An angle-dependent inverse-square term in two dimensions

(a) In polar coordinates in two dimensions, let K = −∇² + 4r² + V(θ)/r² with V = 2 + (1/10) cos 2θ (ħ²/2m = 1). Decide whether K is bounded below, and if so enclose its lowest energy E₀.
(b) As in (a), with V = 2 + (1/5) cos 2θ.
(c) As in (a), with V = 2 + (1/2) cos 2θ.

Bounds are rounded outwards (lower ones down, upper ones up). Gaps and percentages come from the rounded numbers as printed.

(a) Let Λ be the lowest level of the angular operator H = −d²/dθ² + V. The radial problem has Λ/r², so by Hardy's inequality K is bounded below if Λ > 0, and not if Λ < 0. The ground state of H has no node, so work among states even in θ. With c = cos θ ∈ [−1, 1], V = c²/5 + 19/10.

For real W(θ), integrating ‖ψ′ + Wψ‖² by parts gives H = A†A + U, with A = d/dθ + W and U = V + W′ − W². As A†A ≥ 0, Λ ≥ inf U, and a number lies under U if the difference can be written with no negative term. With W = ac sin θ, U = a²c⁴ + (−a² + 2a + 1/5)c² + 19/10 − a, and inf U is largest near a = −0.0998. For W = −(c/10) sin θ,
  W′ = 1/10 − c²/5 and W² = c²/100 − c⁴/100
  U = c⁴/100 − c²/100 + 2
  U − 799/400 = c⁴/100 − c²/100 + 1/400 = (1/100)(c² − 1/2)² ≥ 0
so Λ ≥ 799/400 = 1.9975.

Take ψ = 1 − c²/20, so that ψ′ = (c/10) sin θ. Averaging over the normalized measure, ⟨cⁿ⁺²⟩/⟨cⁿ⟩ = (n + 1)/(n + 2) and odd moments vanish, so ⟨c²⟩ = 1/2, ⟨c⁴⟩ = 3/8 and ⟨c⁶⟩ = 5/16. Then
  norm = ⟨c⁴/400 − c²/10 + 1⟩ = 3/3200 − 1/20 + 1 = 3043/3200
  kinetic = ⟨−c⁴/100 + c²/100⟩ = −3/800 + 1/200 = 1/800
  potential = ⟨c⁶/2000 − 61c⁴/4000 + c²/100 + 19/10⟩ = 1/6400 − 183/32000 + 1/200 + 19/10 = 30391/16000
and Λ ≤ (1/800 + 30391/16000)/(3043/3200) = 30411/15215 < 1.99876.

So K is bounded below. Its Friedrichs extension has E₀ = 4(1 + √Λ), which increases with Λ: E₀ ≥ 4(1 + √(799/400)) = 4 + √799/5 > 9.65331 and E₀ ≤ 4(1 + √(30411/15215)) < 9.65509.

So 9.65331 ≤ E₀ ≤ 9.65509, a gap of 0.018% of E₀ itself. Numerically (uncertified) E₀ ≈ 9.655087. On the same scale the lower bound misses it by 0.018%, and the upper by under 0.0001%.

(b) With c = cos θ ∈ [−1, 1], V = 2c²/5 + 9/5.

With W = ac sin θ, U = a²c⁴ + (−a² + 2a + 2/5)c² + 9/5 − a, and inf U is largest near a = −0.198. For W = −(c/5) sin θ,
  W′ = 1/5 − 2c²/5 and W² = c²/25 − c⁴/25
  U = c⁴/25 − c²/25 + 2
  U − 199/100 = c⁴/25 − c²/25 + 1/100 = (1/25)(c² − 1/2)² ≥ 0
so Λ ≥ 199/100 = 1.99.

Take ψ = 1 − c²/12, so that ψ′ = (c/6) sin θ. Averaging over the normalized measure, ⟨cⁿ⁺²⟩/⟨cⁿ⟩ = (n + 1)/(n + 2) and odd moments vanish, so ⟨c²⟩ = 1/2, ⟨c⁴⟩ = 3/8 and ⟨c⁶⟩ = 5/16. Then
  norm = ⟨c⁴/144 − c²/6 + 1⟩ = 1/384 − 1/12 + 1 = 353/384
  kinetic = ⟨−c⁴/36 + c²/36⟩ = −1/96 + 1/72 = 1/288
  potential = ⟨c⁶/360 − 13c⁴/240 + c²/10 + 9/5⟩ = 1/1152 − 13/640 + 1/20 + 9/5 = 659/360
and Λ ≤ (1/288 + 659/360)/(353/384) = 10564/5295 < 1.99509.

So K is bounded below. Its Friedrichs extension has E₀ = 4(1 + √Λ), which increases with Λ: E₀ ≥ 4(1 + √(199/100)) = 4 + 2√199/5 > 9.64269 and E₀ ≤ 4(1 + √(10564/5295)) < 9.64991.

So 9.64269 ≤ E₀ ≤ 9.64991, a gap of 0.075% of E₀ itself. Numerically (uncertified) E₀ ≈ 9.649786. On the same scale the lower bound misses it by 0.074%, and the upper by 0.0013%.

(c) With c = cos θ ∈ [−1, 1], V = c² + 3/2.

With W = (bc³ + ac) sin θ, U = b²c⁸ + (2ab − b²)c⁶ + (a² − 2ab + 4b)c⁴ + (−a² + 2a − 3b + 1)c² + 3/2 − a, and inf U is largest near a = −0.467 and b = −0.0601. For W = (−3c³/50 − 7c/15) sin θ,
  W′ = −6c⁴/25 − 113c²/150 + 7/15 and W² = −9c⁸/2500 − 131c⁶/2500 − 182c⁴/1125 + 49c²/225
  U = 9c⁸/2500 + 131c⁶/2500 − 88c⁴/1125 + 13c²/450 + 59/30
  U − 59/30 = c²(c² − 2/3)²(9c²/2500 + 15073/277500) + (8/2775)c²(c² − 77/60)² ≥ 0
so Λ ≥ 59/30 > 1.96666.

Take ψ = 1 − 5c²/24, so that ψ′ = (5c/12) sin θ. Averaging over the normalized measure, ⟨cⁿ⁺²⟩/⟨cⁿ⟩ = (n + 1)/(n + 2) and odd moments vanish, so ⟨c²⟩ = 1/2, ⟨c⁴⟩ = 3/8 and ⟨c⁶⟩ = 5/16. Then
  norm = ⟨25c⁴/576 − 5c²/12 + 1⟩ = 25/1536 − 5/24 + 1 = 1241/1536
  kinetic = ⟨−25c⁴/144 + 25c²/144⟩ = −25/384 + 25/288 = 25/1152
  potential = ⟨25c⁶/576 − 45c⁴/128 + 3c²/8 + 3/2⟩ = 125/9216 − 135/1024 + 3/16 + 3/2 = 7231/4608
and Λ ≤ (25/1152 + 7231/4608)/(1241/1536) = 7331/3723 < 1.96912.

So K is bounded below. Its Friedrichs extension has E₀ = 4(1 + √Λ), which increases with Λ: E₀ ≥ 4(1 + √(59/30)) = 4 + 2√1770/15 > 9.60951 and E₀ ≤ 4(1 + √(7331/3723)) < 9.61301.

So 9.60951 ≤ E₀ ≤ 9.61301, a gap of 0.036% of E₀ itself. Numerically (uncertified) E₀ ≈ 9.612786. On the same scale the lower bound misses it by 0.034%, and the upper by 0.0023%.